Raising a lower bound with dressed operators: 6 electrons in 6 orbitals of BeN⁻ at 1.80 Å

BeN⁻, with its nuclei 1.80 Å apart along z. We keep 6 electrons in 6 localized ROHF/cc-pVDZ orbitals of the triplet, and freeze the other 6. Filled in the mean field: 1 = πx(Be–N), 2 = σ(Be–N). Half filled: 3 = sp(Be), 4 = py(N). Empty: 5 = py(Be), 6 = σ*(Be–N).

Let a_p and b_p remove an up and a down electron from orbital p, and E_pq = a_p†a_q + b_p†b_q. Then H = Σ h_pq E_pq + ½ Σ (pq|rs) (E_pq E_rs − δ_qr E_ps) is defined by these rounded integrals, with h_pq = h_qp and (pq|rs) = (qp|rs) = (rs|pq). Any others are set to zero. That can drop small repulsion integrals, apart from their mean field, which we add to h. With that and the rounding, this H is only a model of the active space. Energies are in millihartree.
h11 = −2080, h22 = −2477, h33 = −1315, h44 = −2239, h55 = −1383, h66 = −1648, h23 = 338, h26 = 336, h36 = −250, h45 = 265
(11|11) = 474, (11|22) = 454, (11|33) = 239, (11|44) = 474, (11|55) = 283, (11|66) = 395, (22|22) = 577, (22|33) = 284, (22|44) = 489, (22|55) = 340, (22|66) = 479, (33|33) = 346, (33|44) = 237, (33|55) = 307, (33|66) = 287, (44|44) = 581, (44|55) = 299, (44|66) = 420, (55|55) = 355, (55|66) = 330, (66|66) = 428
(12|12) = 48, (13|13) = 8, (14|14) = 24, (15|15) = 6, (16|16) = 22, (23|23) = 45, (24|24) = 48, (25|25) = 23, (26|26) = 107, (34|34) = 5, (35|35) = 37, (36|36) = 36, (45|45) = 54, (46|46) = 22, (56|56) = 28
(11|23) = −80, (11|26) = −85, (11|36) = 58, (11|45) = −79, (22|23) = −102, (22|26) = −83, (22|36) = 60, (22|45) = −57, (33|23) = 17, (33|26) = 3, (33|36) = −33, (33|45) = 13, (44|23) = −96, (44|26) = −113, (44|36) = 71, (44|45) = −116, (55|23) = −3, (55|26) = 17, (55|45) = 10, (66|23) = −67, (66|26) = −56, (66|36) = 40, (66|45) = −41
(12|13) = −3, (12|16) = −5, (13|16) = 7, (14|15) = −5, (23|26) = 46, (23|36) = −32, (23|45) = 33, (24|25) = 5, (24|34) = −7, (24|35) = 12, (24|46) = −14, (24|56) = 26, (25|34) = 5, (25|35) = 20, (25|46) = 15, (25|56) = 17, (26|36) = −37, (26|45) = 57, (34|35) = 6, (34|46) = 6, (35|46) = 4, (35|56) = 14, (36|45) = −26, (46|56) = 2

E₀ is the lowest energy of this finite-basis H for 6 electrons with total spin 1. ⟨H⟩ is linear in the moments γ_pq = ⟨E_pq⟩ and Γ(pq|rs) = ⟨E_pq E_rs⟩ − δ_qr γ_ps, the spin-free one- and two-electron reduced density matrices (RDMs). As H is real, we can take the state to be real, with γ_pq = γ_qp and Γ(pq|rs) = Γ(rs|pq) = Γ(qp|sr). Minimizing ⟨H⟩ over all values of the moments that meet a chosen set of necessary conditions is a semidefinite program, and gives a lower bound (the variational 2-RDM method, or bootstrap).

Our operators are the excitations E_pq, the triplet excitations M_pq = √6 b_p†a_q, the singlet pairs S_pq = b_q a_p + b_p a_q, the triplet pairs T_pq = √6 a_q a_p, the hole pairs S† and T†, and c_p = √2 a_p and c†. The square roots only clear fractions. Averaging a state over all directions of its spin leaves γ and Γ unchanged, so we always do so, for trial states too. Then γ and Γ determine the averages of our operators' products, through ⟨a_p†a_q⟩ = γ_pq/2, ⟨a_p†b_r†b_s a_q⟩ = [2Γ(pq|rs) + Γ(ps|rq)]/6 and ⟨a_p†a_r†a_s a_q⟩ = [Γ(pq|rs) − Γ(ps|rq)]/6, and the same with a and b exchanged.

The N-representability conditions that we impose are:
- Sum rules, two for the number of electrons and one for the total spin: Σ γ_pp = 6, Σ_r Γ(pq|rr) = 5γ_pq and Σ Γ(pq|qp) = −10.
- The square O†O has ⟨O†O⟩ ≥ 0 for every real combination O of the operators in a chosen basis, so that their moment matrix ⟨A†B⟩ is positive semidefinite. It has a block for each type of operator, and the constant 1 counts as type E. Complete blocks give the P (S, T), Q (S†, T†) and G (E, M) conditions.

For a cubic operator O, the three-body terms cancel in the anticommutator {O†, O} = O†O + OO†, which we take as its square. So ⟨{O†, O}⟩ ≥ 0 is one more condition on the same moments (Erdahl). Cubic operators in the basis get blocks of their own, with entries ⟨{A†, B}⟩. The blocks Ec and Ma hold the products E_pq c_r (spin 1/2) and M_pq a_r (spin 3/2), and if complete they give the T2 condition. Sc and Ta hold S_pq c_r (spin 1/2) and T_pq a_r (spin 3/2), and give T1. Not all are independent, as S_pq c_r + S_qr c_p + S_rp c_q = 0.

This H is small enough to diagonalize, so we do that first. To make a trial state, we take the main kets of the exact lowest state, and optimize and round their amplitudes. This trial state, which we don't normalize, gives an upper bound. In its kets, pq creates the singlet pair a_p†b_q† + a_q†b_p†, pp creates a_p†b_p†, and a lone p creates a_p†.
ψ = 200|22 44 1 3⟩ + 51|22 45 1 3⟩ − 24|22 55 1 3⟩ − 16|44 66 1 3⟩ + 14|13 22 4 5⟩ + 11|22 45 1 6⟩ + 10|33 45 1 2⟩ − 9|26 45 1 3⟩ + 8|33 44 1 6⟩ − 8|36 44 1 2⟩ + 7|24 56 1 3⟩ + 7|44 55 1 2⟩ − 6|24 33 1 5⟩ − 6|44 66 1 2⟩ − 5|22 66 1 3⟩ + 4|22 35 1 4⟩ + 4|22 44 1 6⟩ − 4|44 55 1 3⟩ + 3|22 33 1 6⟩ − 3|26 44 1 3⟩ + 3|55 66 1 3⟩ − 2|12 44 3 6⟩ − 2|13 26 4 5⟩ + 2|16 22 4 5⟩ − 2|22 55 1 6⟩ − 2|33 55 1 2⟩ − 2|45 66 1 3⟩ − |23 55 1 6⟩ − |33 55 1 6⟩ + |55 66 1 2⟩
Its energy is U ≈ −6863.541. The orbitals hold 1.00, 1.96, 1.00, 1.83, 0.17 and 0.04 electrons. By the gap we mean U minus the lower bound, and by a gain or loss a rise or fall of the lower bound. We also use E₀ to judge our progress and decide when to stop.

We start with every linear and quadratic operator in the basis. The bound is then −6883.81.

The solver's cost grows with the size of the moment matrix, so here we add dressed operators: fixed combinations of up to 8 terms, each of which takes only one row. To find candidates, we take the matrix that each cubic block would have if it were complete, as 1 − θ times its value at the minimizer plus θ times its value in ψ. We search it for small submatrices with a negative eigenvalue, and round the lowest eigenvectors of the most promising. There are three ways to use each: imposing only its own square, adding it to the basis as one operator, so that it can mix with the others in its block, and adding each of its terms separately. Each way includes the one before. At each step we try each candidate as one operator, and keep the one that gains most. Afterwards we compare the three ways for the winner and a random sample of the others. Choices are made before rounding, and ties or very near ties are broken arbitrarily. Gains, losses and computed bounds follow from the rounded gaps, so a very small gain or loss shows as zero. Moments, matrix entries, weights and other diagnostics are each rounded from unrounded values, so they can disagree in the last digits, or show as zero when small. Numbers are computed in floating point unless they are called proved. Proved bounds are rounded outwards, and the windows between them come from the printed numbers. By the minimizer we mean the optimal moments, taken near their analytic centre if they aren't unique.

The dual solution is a certificate: it writes ⟨H⟩ as the bound plus nonnegative terms, such as weighted squares. A term's slack is its value in ψ, so the slacks add up to the gap and show where the bound, or ψ, falls short. In a tight certificate, an operator's square can therefore have a large weight only if the operator nearly annihilates ψ. A certificate's split into squares isn't unique, so squares that we quote in different places can come from different splits. If a square averages to −v at the minimizer, forcing it up to zero should raise the bound by about kv²/2, where k is its stiffness. A new operator often gains more than that, since it allows other squares too. One extra solve gives the stiffness of every square: 1/k = gᵀ(∇²Φ)⁻¹g, where g is the gradient of that average with respect to the independent moments, and Φ = −μ Σ log det is the interior-point solver's barrier, summed over the blocks and scalar inequalities, at the central path's point with μ = gap/200.

Step 1. The gap is 20.27. We try 15 candidates, and show 4.
Terms with most slack, taking at most one from each block: the square of E33 + 0.95 E26 + 0.82 E55 − 1.52 + … with weight 102 has 3.8; the square of S14† + … with weight 28 has 1.5; the square of M26 − 0.87 M66 + 0.59 M23 + 0.53 M45 + … with weight 13 has 1.3.
The minimizer has γ33 = 1.13 (1.00 in ψ) and Γ(34|43) = −0.98 (−0.87 in ψ; coefficient 5 in ⟨H⟩, counting every term with this moment). For A = S34c5, B = S44c3 and C = S55c3,
⟨{A†, A}⟩ = 4 − 2γ33 − 2γ44 − 2γ55 + 2Γ(33|44) + Γ(33|55) + 2Γ(34|43) + Γ(44|55) = 0.06
⟨{A†, B}⟩ = 2γ45 + 2Γ(34|53) − 2Γ(44|45) = −0.70, ⟨{B†, B}⟩ = 8 − 4γ33 − 8γ44 + 4Γ(33|44) + 4Γ(44|44) = 3.03
⟨{A†, C}⟩ = 2γ45 − 2Γ(33|45) − 2Γ(34|53) − 2Γ(45|55) = 0.64, ⟨{B†, C}⟩ = 4Γ(45|45) = −0.97, ⟨{C†, C}⟩ = 8 − 4γ33 − 8γ55 + 4Γ(33|55) + 4Γ(55|55) = 2.84
So O = A + 0.2B − 0.2C has ⟨{O†, O}⟩ = −0.16, against 0.057 in ψ.
θ | O | ⟨{O†, O}⟩ | in ψ | k | kv²/2 | gain from its square | as one operator | as separate terms
0.7 | M54a5 + 0.6 M22a4 + 0.1 M11a5 − 0.1 M33a5 | −0.15 | 0.033 | 100 | 1.1 | 1.34 | 1.34 | 1.54
0.7 | S33c5 + 0.4 S23c5 | −0.31 | 0.023 | 66 | 3.2 | 2.80 | 2.80 | 2.80
0 | S34c5 + 0.2 S44c3 − 0.2 S55c3 | −0.16 | 0.057 | 77 | 1.0 | 0.79 | 0.79 | 0.88
0.7 | T24a6 + 0.5 T25a6 − 0.4 T23a5 + 0.16 T23a4 + 0.04 T35a6 | −0.081 | 0.010 | 330 | 1.1 | 1.31 | 1.31 | 1.86
We keep S33c5 + 0.4 S23c5.

Step 2. The gap is 17.47. We try 17 candidates, and show 4.
Slack in each block or other part of the certificate, leaving out any that rounds to zero: E 7.7, M 2.7, S 1.3, S† 3.4, T 1.7, T† 0.4, Sc 0.3.
The minimizer has γ33 = 1.09 (1.00 in ψ) and γ11 = 1.05 (1.00 in ψ). For A = S13c5, B = S16c4, C = S34c1 and D = S16c5,
⟨{A†, A}⟩ = 4 − 2γ11 − 2γ33 − 2γ55 + 2Γ(11|33) + Γ(11|55) + 2Γ(13|31) + Γ(33|55) = 0.069
⟨{A†, B}⟩ = Γ(36|54) = −0.05, ⟨{B†, B}⟩ = 4 − 2γ11 − 2γ44 − 2γ66 + Γ(11|44) + 2Γ(11|66) + 2Γ(16|61) + Γ(44|66) = 0.24
⟨{A†, C}⟩ = γ45 + Γ(14|51) − Γ(33|45) − Γ(34|53) = 0.28, ⟨{B†, C}⟩ = γ36 − Γ(11|36) − Γ(13|61) − Γ(34|46) − Γ(36|44) = 0.09, ⟨{C†, C}⟩ = 4 − 2γ11 − 2γ33 − 2γ44 + Γ(11|33) + Γ(11|44) + 2Γ(33|44) + 2Γ(34|43) = 0.97
⟨{A†, D}⟩ = −2γ36 + 2Γ(11|36) + 2Γ(13|61) + Γ(36|55) = −0.26, ⟨{B†, D}⟩ = −2γ45 + Γ(11|45) + Γ(45|66) = −0.29, ⟨{C†, D}⟩ = −Γ(35|46) − Γ(36|45) = −0.01, ⟨{D†, D}⟩ = 4 − 2γ11 − 2γ55 − 2γ66 + Γ(11|55) + 2Γ(11|66) + 2Γ(16|61) + Γ(55|66) = 1.72
So O = A + 0.4B − 0.3C + 0.2D has ⟨{O†, O}⟩ = −0.12, against 0.087 in ψ.
θ | O | ⟨{O†, O}⟩ | in ψ | k | kv²/2 | gain from its square | as one operator | as separate terms
0.7 | E12c6 − 0.9 E16c2 + 0.7 E14c5 − 0.3 E13c2 − 0.3 E15c4 | −0.20 | 0.043 | 32 | 0.64 | 0.60 | 0.60 | 1.05
0.7 | S44c5 + 0.4 S11c4 | −0.13 | 0.017 | 28 | 0.24 | 0.31 | 0.31 | 0.42
0 | S13c5 + 0.4 S16c4 − 0.3 S34c1 + 0.2 S16c5 | −0.12 | 0.087 | 150 | 1.1 | 0.66 | 0.66 | 0.71
0.7 | T23a6 + 0.4 T24a5 + 0.1 T45a6 | −0.062 | 0.010 | 580 | 1.1 | 1.51 | 1.51 | 1.65
We keep T23a6 + 0.4 T24a5 + 0.1 T45a6. Since T23a6 takes an electron from the nearly empty σ*(Be–N), and its adjoint puts an electron into the nearly full σ(Be–N), both nearly annihilate ψ, and its square averages to only 0.013 there.

Step 3. The gap is 15.96. We try 17 candidates, and show 6.
The minimizer has Γ(12|21) = −1.05 (−0.98 in ψ; coefficient 48 in ⟨H⟩) and Γ(16|61) = −0.052 (−0.024 in ψ; coefficient 22 in ⟨H⟩). For A = E12c6 and B = E16c2,
⟨{A†, A}⟩ = 2γ11 − Γ(11|66) + 2Γ(12|21) + Γ(22|66) = −0.01
⟨{A†, B}⟩ = −γ11 − Γ(12|21) − Γ(16|61) + Γ(26|62) = 0.038, ⟨{B†, B}⟩ = 2γ11 − Γ(11|22) + 2Γ(16|61) + Γ(22|66) = −0.01
So O = A − 0.9B has ⟨{O†, O}⟩ = −0.087, against 0.043 in ψ.
θ | O | ⟨{O†, O}⟩ | in ψ | k | kv²/2 | gain from its square | as one operator | as separate terms
0 | E12c6 − 0.9 E16c2 | −0.087 | 0.043 | 67 | 0.25 | 0.24 | 0.24 | 0.28
0 | M54a5 − 0.2 M33a5 + 0.1 M11a5 + 0.1 M25a6 + 0.1 M33a4 − 0.05 M23a5 | −0.093 | 0.10 | 93 | 0.40 | 0.45 | 0.45 | 0.75
0 | S44c5 + 0.3 S11c4 | −0.089 | 0.017 | 36 | 0.14 | 0.20 | 0.20 | 0.21
0 | S13c5 + 0.5 S13c4 − 0.5 S14c6 + 0.5 S16c4 − 0.4 S34c1 − 0.4 S35c1 + 0.2 S16c5 | −0.38 | 0.22 | 19 | 1.4 | 0.99 | 0.99 | 1.43
0 | S13c5 − 0.4 S34c1 − 0.3 S35c1 + 0.1 S16c5 | −0.12 | 0.15 | 43 | 0.31 | 0.33 | 0.33 | 0.40
0.7 | S44c5 + 0.3 S11c4 + 0.03 S66c5 | −0.10 | 0.013 | 37 | 0.19 | 0.26 | 0.26 | 0.30
We keep S13c5 + 0.5 S13c4 − 0.5 S14c6 + 0.5 S16c4 − 0.4 S34c1 − 0.4 S35c1 + 0.2 S16c5. To see why S16c4 and S16c5 go together, note that (S16c4)†|22 45 1 3⟩ = −(S16c5)†|22 44 1 3⟩. These kets have amplitudes 51 and 200 in ψ, so they cancel in the adjoint of S16c4 + 0.26 S16c5. Its square averages to 0.11 in ψ, against 0.17 for S16c4 alone.

Step 4. The gap is 14.97. We try 17 candidates, and show 5.
Terms with most slack: the square of E26 + 0.78 E33 + 0.7 E45 − 1.16 + … with weight 119 has 2.7; the square of S14† + 0.07 S15† with weight 25 has 1.1; the square of M66 − 0.94 M26 − 0.75 M23 + 0.52 M36 + … with weight 15 has 1.1.
The minimizer has Γ(11|44) = 1.719 (1.83 in ψ), γ11 = 1.057 (1.00 in ψ), γ44 = 1.685, γ55 = 0.186, Γ(11|55) = 0.242, Γ(14|41) = −0.972, Γ(15|51) = −0.108, Γ(44|55) = 0.132 and Γ(45|54) = 0.112. For O = S14c5 + 0.3 S45c1,
⟨{O†, O}⟩ = [4 − 2γ11 − 2γ44 − 2γ55 + 2Γ(11|44) + Γ(11|55) + 2Γ(14|41) + Γ(44|55)] + 0.09[4 − 2γ11 − 2γ44 − 2γ55 + Γ(11|44) + Γ(11|55) + 2Γ(44|55) + 2Γ(45|54)] + 0.6[γ11 + γ44 + γ55 + Γ(15|51) − 2 − Γ(11|44) − Γ(14|41) − Γ(44|55) − Γ(45|54)] = 0.012 + 0.053 − 0.103 = −0.038, against 0.013 in ψ.
θ | O | ⟨{O†, O}⟩ | in ψ | k | kv²/2 | gain from its square | as one operator | as separate terms
0 | E12c6 − 0.9 E16c2 + 0.1 E12c2 − 0.1 E12c3 − 0.1 E13c2 | −0.13 | 0.044 | 84 | 0.71 | 0.57 | 0.57 | 0.63
0 | M54a5 + 0.1 M11a5 − 0.1 M23a5 + 0.1 M33a4 − 0.1 M33a5 + 0.05 M25a6 | −0.073 | 0.057 | 98 | 0.26 | 0.27 | 0.27 | 0.38
0.7 | S34c5 − 0.6 S35c4 − 0.3 S44c6 + 0.1 S44c3 − 0.1 S55c3 − 0.04 S55c6 | −0.19 | 0.024 | 22 | 0.40 | 0.28 | 0.28 | 0.38
0.7 | S34c5 − 0.7 S35c4 + 0.1 S44c3 − 0.1 S55c3 | −0.18 | 0.026 | 20 | 0.32 | 0.23 | 0.23 | 0.27
0 | S14c5 + 0.3 S45c1 | −0.038 | 0.013 | 400 | 0.29 | 0.40 | 0.40 | 0.45
We keep E12c6 − 0.9 E16c2 + 0.1 E12c2 − 0.1 E12c3 − 0.1 E13c2. Since E16c2 takes an electron from the nearly empty σ*(Be–N), and its adjoint puts an electron into the nearly full σ(Be–N), both nearly annihilate ψ, and its square averages to only 0.030 there.

Step 5. The gap is 14.40. We try 15 candidates, and show 5.
The minimizer has Γ(22|44) = 3.32 (3.60 in ψ) and Γ(24|42) = −1.63 (−1.78 in ψ; coefficient 48 in ⟨H⟩). For A = T24a5 and B = T34a5,
⟨{A†, A}⟩ = 6 − 3γ22 − 3γ44 − 3γ55 + Γ(22|44) + Γ(22|55) − Γ(24|42) − Γ(25|52) + Γ(44|55) − Γ(45|54) = −0.039
⟨{A†, B}⟩ = −3γ23 + Γ(23|44) + Γ(23|55) − Γ(24|43) − Γ(25|53) = −0.04, ⟨{B†, B}⟩ = 6 − 3γ33 − 3γ44 − 3γ55 + Γ(33|44) + Γ(33|55) − Γ(34|43) − Γ(35|53) + Γ(44|55) − Γ(45|54) = 0.16
So O = A + 0.2B has ⟨{O†, O}⟩ = −0.049, against 0.024 in ψ.
θ | O | ⟨{O†, O}⟩ | in ψ | k | kv²/2 | gain from its square | as one operator | as separate terms
0 | M54a5 + 0.1 M11a5 − 0.1 M23a5 + 0.1 M33a4 − 0.1 M33a5 + 0.05 M25a6 | −0.082 | 0.057 | 94 | 0.32 | 0.28 | 0.28 | 0.35
0 | S44c5 + 0.3 S11c4 | −0.094 | 0.017 | 33 | 0.15 | 0.20 | 0.21 | 0.23
0 | T24a5 + 0.2 T34a5 | −0.049 | 0.024 | 150 | 0.18 | 0.16 | 0.17 | 0.17
0.7 | T24a6 + T25a6 − 0.3 T23a5 − 0.2 T34a6 + 0.14 T23a4 | −0.080 | 0.015 | 120 | 0.38 | 0.47 | 0.47 | 0.73
0.7 | T24a6 + 0.8 T25a6 − 0.4 T23a5 + 0.17 T23a4 | −0.068 | 0.020 | 170 | 0.39 | 0.43 | 0.43 | 0.63
We keep T24a6 + T25a6 − 0.3 T23a5 − 0.2 T34a6 + 0.14 T23a4. Note that T23a5|22 45 1 3⟩ = T23a4|22 44 1 3⟩. These kets have amplitudes 51 and 200 in ψ, so they cancel in T23a5 − 0.26 T23a4. Its square averages to 0.16 in ψ, against 0.31 for T23a5 alone.

Step 6. The gap is 13.93. We try 13 candidates, and show 6.
The minimizer has γ55 = 0.185 (0.169 in ψ) and γ66 = 0.056 (0.040 in ψ). For A = T25a6 and B = T34a6,
⟨{A†, A}⟩ = 6 − 3γ22 − 3γ55 − 3γ66 + Γ(22|55) + Γ(22|66) − Γ(25|52) − Γ(26|62) + Γ(55|66) − Γ(56|65) = −0.015
⟨{A†, B}⟩ = Γ(23|54) − Γ(24|53) = 0.05, ⟨{B†, B}⟩ = 6 − 3γ33 − 3γ44 − 3γ66 + Γ(33|44) + Γ(33|66) − Γ(34|43) − Γ(36|63) + Γ(44|66) − Γ(46|64) = 0.37
So O = A − 0.1B has ⟨{O†, O}⟩ = −0.021, against 0.029 in ψ.
θ | O | ⟨{O†, O}⟩ | in ψ | k | kv²/2 | gain from its square | as one operator | as separate terms
0 | E46c2 − 0.2 E43c2 − 0.1 E53c6 + 0.1 E56c3 + 0.03 E43c6 | −0.024 | 0.019 | 710 | 0.20 | 0.23 | 0.23 | 0.25
0 | E46c2 − 0.2 E43c2 + 0.2 E56c3 | −0.022 | 0.025 | 680 | 0.16 | 0.19 | 0.19 | 0.20
0.7 | M54a5 + 0.4 M22a4 − 0.1 M33a5 + 0.07 M11a5 + 0.05 M33a4 − 0.03 M11a4 − 0.02 M23a5 + 0.02 M25a6 | −0.078 | 0.024 | 96 | 0.29 | 0.25 | 0.25 | 0.30
0.7 | S44c5 + 0.2 S11c4 − 0.2 S23c5 + 0.1 S23c4 − 0.1 S33c4 + 0.1 S36c5 + 0.03 S66c5 | −0.15 | 0.012 | 43 | 0.48 | 0.65 | 0.65 | 1.07
0 | T25a6 − 0.1 T34a6 | −0.021 | 0.029 | 410 | 0.09 | 0.10 | 0.18 | 0.19
0 | T25a6 − 0.1 T34a6 + 0.05 T23a4 | −0.026 | 0.022 | 410 | 0.14 | 0.18 | 0.24 | 0.25
We keep S44c5 + 0.2 S11c4 − 0.2 S23c5 + 0.1 S23c4 − 0.1 S33c4 + 0.1 S36c5 + 0.03 S66c5.

Step 7. The gap is 13.28. We try 15 candidates, and show 5.
The minimizer has Γ(11|44) = 1.723 (1.83 in ψ), γ11 = 1.097 (1.00 in ψ), γ44 = 1.653, γ55 = 0.178, Γ(11|55) = 0.221, Γ(14|41) = −0.967, Γ(15|51) = −0.115, Γ(44|55) = 0.140 and Γ(45|54) = 0.099. For O = S14c5 + 0.3 S45c1,
⟨{O†, O}⟩ = [4 − 2γ11 − 2γ44 − 2γ55 + 2Γ(11|44) + Γ(11|55) + 2Γ(14|41) + Γ(44|55)] + 0.09[4 − 2γ11 − 2γ44 − 2γ55 + Γ(11|44) + Γ(11|55) + 2Γ(44|55) + 2Γ(45|54)] + 0.6[γ11 + γ44 + γ55 + Γ(15|51) − 2 − Γ(11|44) − Γ(14|41) − Γ(44|55) − Γ(45|54)] = 0.017 + 0.051 − 0.109 = −0.041, against 0.013 in ψ.
θ | O | ⟨{O†, O}⟩ | in ψ | k | kv²/2 | gain from its square | as one operator | as separate terms
0 | E46c2 − 0.2 E43c2 − 0.2 E53c6 − 0.2 E65c6 + 0.1 E56c3 + 0.03 E64c2 | −0.021 | 0.022 | 710 | 0.16 | 0.21 | 0.21 | 0.22
0 | E46c2 − 0.2 E43c2 + 0.2 E56c3 + 0.04 E64c2 | −0.015 | 0.024 | 690 | 0.08 | 0.11 | 0.11 | 0.12
0 | S14c5 + 0.3 S45c1 | −0.041 | 0.013 | 370 | 0.31 | 0.28 | 0.28 | 0.29
0.7 | S34c5 − 0.5 S35c4 − 0.2 S44c6 + 0.2 S46c5 + 0.14 S44c3 − 0.1 S55c3 − 0.06 S55c6 | −0.16 | 0.023 | 30 | 0.38 | 0.25 | 0.25 | 0.30
0 | S15c4 + 0.6 S45c1 | −0.038 | 0.0077 | 290 | 0.21 | 0.17 | 0.17 | 0.29
We keep S14c5 + 0.3 S45c1.

Step 8. The gap is 13.00. We try 14 candidates, and show 5.
The minimizer has γ66 = 0.056 (0.040 in ψ) and Γ(22|55) = 0.27 (0.31 in ψ). For A = T25a6, B = T23a4 and C = T35a6,
⟨{A†, A}⟩ = 6 − 3γ22 − 3γ55 − 3γ66 + Γ(22|55) + Γ(22|66) − Γ(25|52) − Γ(26|62) + Γ(55|66) − Γ(56|65) = −0.023
⟨{A†, B}⟩ = Γ(35|46) − Γ(36|45) = −0.14, ⟨{B†, B}⟩ = 6 − 3γ22 − 3γ33 − 3γ44 + Γ(22|33) + Γ(22|44) − Γ(23|32) − Γ(24|42) + Γ(33|44) − Γ(34|43) = 2.67
⟨{A†, C}⟩ = −3γ23 + Γ(23|55) + Γ(23|66) − Γ(25|53) − Γ(26|63) = −0.09, ⟨{B†, C}⟩ = −Γ(25|46) + Γ(26|45) = −0.19, ⟨{C†, C}⟩ = 6 − 3γ33 − 3γ55 − 3γ66 + Γ(33|55) + Γ(33|66) − Γ(35|53) − Γ(36|63) + Γ(55|66) − Γ(56|65) = 2.40
So O = A + 0.1B + 0.04C has ⟨{O†, O}⟩ = −0.029, against 0.039 in ψ.
θ | O | ⟨{O†, O}⟩ | in ψ | k | kv²/2 | gain from its square | as one operator | as separate terms
0 | E46c2 + 0.2 E35c2 + 0.1 E53c2 − 0.1 E53c6 + 0.1 E56c3 − 0.1 E65c6 + 0.04 E64c2 | −0.020 | 0.023 | 850 | 0.17 | 0.16 | 0.16 | 0.20
0 | M54a5 + 0.7 M22a4 + 0.1 M11a5 − 0.1 M33a5 | −0.065 | 0.035 | 81 | 0.17 | 0.15 | 0.15 | 0.16
0.7 | S34c5 − 0.6 S35c4 + 0.1 S44c3 − 0.1 S55c3 | −0.16 | 0.027 | 30 | 0.38 | 0.29 | 0.29 | 0.32
0 | S34c5 − 0.4 S35c4 + 0.1 S44c3 − 0.1 S55c3 | −0.14 | 0.033 | 42 | 0.41 | 0.28 | 0.28 | 0.32
0 | T25a6 + 0.1 T23a4 + 0.04 T35a6 | −0.029 | 0.039 | 370 | 0.16 | 0.17 | 0.45 | 0.50
We keep T25a6 + 0.1 T23a4 + 0.04 T35a6.

Step 9. The gap is 12.55. We try 16 candidates, and show 5.
The minimizer has γ33 = 1.08 (1.00 in ψ) and Γ(33|44) = 1.77 (1.83 in ψ). For A = S34c5, B = S35c4 and C = S44c3,
⟨{A†, A}⟩ = 4 − 2γ33 − 2γ44 − 2γ55 + 2Γ(33|44) + Γ(33|55) + 2Γ(34|43) + Γ(44|55) = 0.10
⟨{A†, B}⟩ = −2 + γ33 + γ44 + γ55 − Γ(33|44) − Γ(33|55) − Γ(34|43) − Γ(35|53) + Γ(45|54) = 0.15, ⟨{B†, B}⟩ = 4 − 2γ33 − 2γ44 − 2γ55 + Γ(33|44) + 2Γ(33|55) + 2Γ(35|53) + Γ(44|55) = 0.10
⟨{A†, C}⟩ = 2γ45 + 2Γ(34|53) − 2Γ(44|45) = −0.61, ⟨{B†, C}⟩ = 2γ45 − 2Γ(33|45) − 2Γ(34|53) − 2Γ(44|45) = −0.19, ⟨{C†, C}⟩ = 8 − 4γ33 − 8γ44 + 4Γ(33|44) + 4Γ(44|44) = 2.94
So O = A − 0.6B + 0.2C has ⟨{O†, O}⟩ = −0.12, against 0.080 in ψ.
θ | O | ⟨{O†, O}⟩ | in ψ | k | kv²/2 | gain from its square | as one operator | as separate terms
0 | E46c2 + 0.2 E35c2 − 0.2 E53c6 + 0.1 E53c2 + 0.1 E56c3 − 0.1 E65c6 + 0.04 E64c2 | −0.014 | 0.024 | 770 | 0.08 | 0.08 | 0.08 | 0.12
0 | M54a5 + 0.6 M22a4 − 0.1 M11a4 + 0.1 M11a5 + 0.1 M33a4 − 0.1 M33a5 + 0.1 M44a5 | −0.073 | 0.043 | 88 | 0.23 | 0.21 | 0.21 | 0.29
0.7 | M62a6 − 0.7 M63a6 − 0.3 M54a6 − 0.1 M22a6 + 0.1 M33a6 − 0.06 M23a6 − 0.03 M62a3 | −0.064 | 0.014 | 290 | 0.59 | 0.54 | 0.54 | 0.65
0 | M63a6 − 0.9 M62a6 + 0.4 M54a6 − 0.1 M33a6 | −0.065 | 0.045 | 150 | 0.32 | 0.29 | 0.29 | 0.37
0 | S34c5 − 0.6 S35c4 + 0.2 S44c3 | −0.12 | 0.080 | 31 | 0.22 | 0.19 | 0.19 | 0.21
We keep M62a6 − 0.7 M63a6 − 0.3 M54a6 − 0.1 M22a6 + 0.1 M33a6 − 0.06 M23a6 − 0.03 M62a3.

Step 10. The gap is 12.01. We try 14 candidates, and show 6.
The minimizer has Γ(22|44) = 3.30 (3.60 in ψ). For A = S25c4 and B = S44c2,
⟨{A†, A}⟩ = 4 − 2γ22 − 2γ44 − 2γ55 + Γ(22|44) + 2Γ(22|55) + 2Γ(25|52) + Γ(44|55) = 0.061
⟨{A†, B}⟩ = 2γ45 − 2Γ(22|45) − 2Γ(24|52) − 2Γ(44|45) = −0.74, ⟨{B†, B}⟩ = 8 − 4γ22 − 8γ44 + 4Γ(22|44) + 4Γ(44|44) = 5.61
So O = A + 0.1B has ⟨{O†, O}⟩ = −0.031, against 0.022 in ψ.
θ | O | ⟨{O†, O}⟩ | in ψ | k | kv²/2 | gain from its square | as one operator | as separate terms
0 | E11c4 + 0.8 E54c5 − 0.8 E55c4 − 0.5 E22c4 − 0.5 E44c5 + 0.4 E33c5 + 0.3 E45c5 + 0.1 E26c5 | −0.11 | 0.15 | 7.2 | 0.04 | 0.05 | 0.05 | 0.06
0.7 | M54a5 + 0.7 M22a4 + 0.1 M11a5 − 0.1 M33a5 + 0.05 M33a4 − 0.03 M11a4 | −0.088 | 0.029 | 97 | 0.38 | 0.32 | 0.32 | 0.33
0.7 | S34c5 − 0.5 S35c4 − 0.2 S44c6 + 0.2 S46c5 + 0.1 S44c3 − 0.1 S55c3 − 0.05 S55c6 | −0.19 | 0.025 | 40 | 0.72 | 0.42 | 0.42 | 0.47
0 | S25c6 − 0.3 S33c5 | −0.040 | 0.011 | 650 | 0.52 | 0.36 | 0.47 | 0.47
0 | S25c4 + 0.1 S44c2 | −0.031 | 0.022 | 300 | 0.14 | 0.13 | 0.13 | 0.16
0.7 | T24a6 − 0.43 T23a5 + 0.15 T34a6 + 0.143 T23a4 − 0.08 T25a6 + 0.068 T35a6 | −0.017 | 0.0071 | 280 | 0.04 | 0.05 | 0.05 | 0.14
We keep S25c6 − 0.3 S33c5.

With 10 dressed operators, the bound is −6875.08 and the gap is 11.54. We stop here to keep the program small. The operators' squares alone would leave a gap of 11.89, and their separate terms (39 operators) would leave 10.75.
For comparison, a greedy search with up to 10 plain operators, which also adds many operators at once and prunes them, picks these, with the gap after each: S33c5 → 18.46; T23a6 → 17.13; S25c6 → 16.25; T24a5 → 15.55; S23c5 → 15.24. It takes two more steps, to a gap of 14.18 with 10 operators added in all, but we undo them because they gain less per operator than this search's threshold for a last step, about 1.5% of the gap. For the dressed operators the threshold was 0.5%, so the comparison isn't on equal terms.

Completing every cubic block would leave a gap of 4.29.

The sum-of-squares certificate for the conditions that we chose, rounded to rational numbers and verified in exact arithmetic, proves E₀ ≥ −6875.09. These are some of its main squares:
weight | operator | slack
221 | E26 + 0.35 E33 + 0.35 E55 − 0.35 + … | 1.3
67 | E45 + 0.78 E33 + 0.55 E55 − 1.06 + … | 1.1
37 | E23 − 0.76 E36 − 0.52 E66 + 0.51 E33 + … | 0.5
36 | E24 + 0.81 E56 + 0.71 E35 + 0.53 E65 + … | 0.7
34 | S55 + 0.25 S33 + 0.23 S45 + 0.21 S26 + … | 0.4
22 | M26 + 0.3 M45 − 0.14 M66 − 0.12 M62 + … | 0.4
Note that M26|44 66 1 3⟩ = −M62|22 44 1 3⟩. These kets have amplitudes −16 and 200 in ψ, so they cancel in M26 − 0.08 M62. Its square averages to 0.019 in ψ, against 0.052 for M26 alone.

With the trial state, we have proved −6875.09 ≤ E₀ ≤ −6863.54, a window of 11.55. Our earlier diagonalization gave E₀ ≈ −6864.00, so the lower bound is off by 11.09 and the upper by 0.46.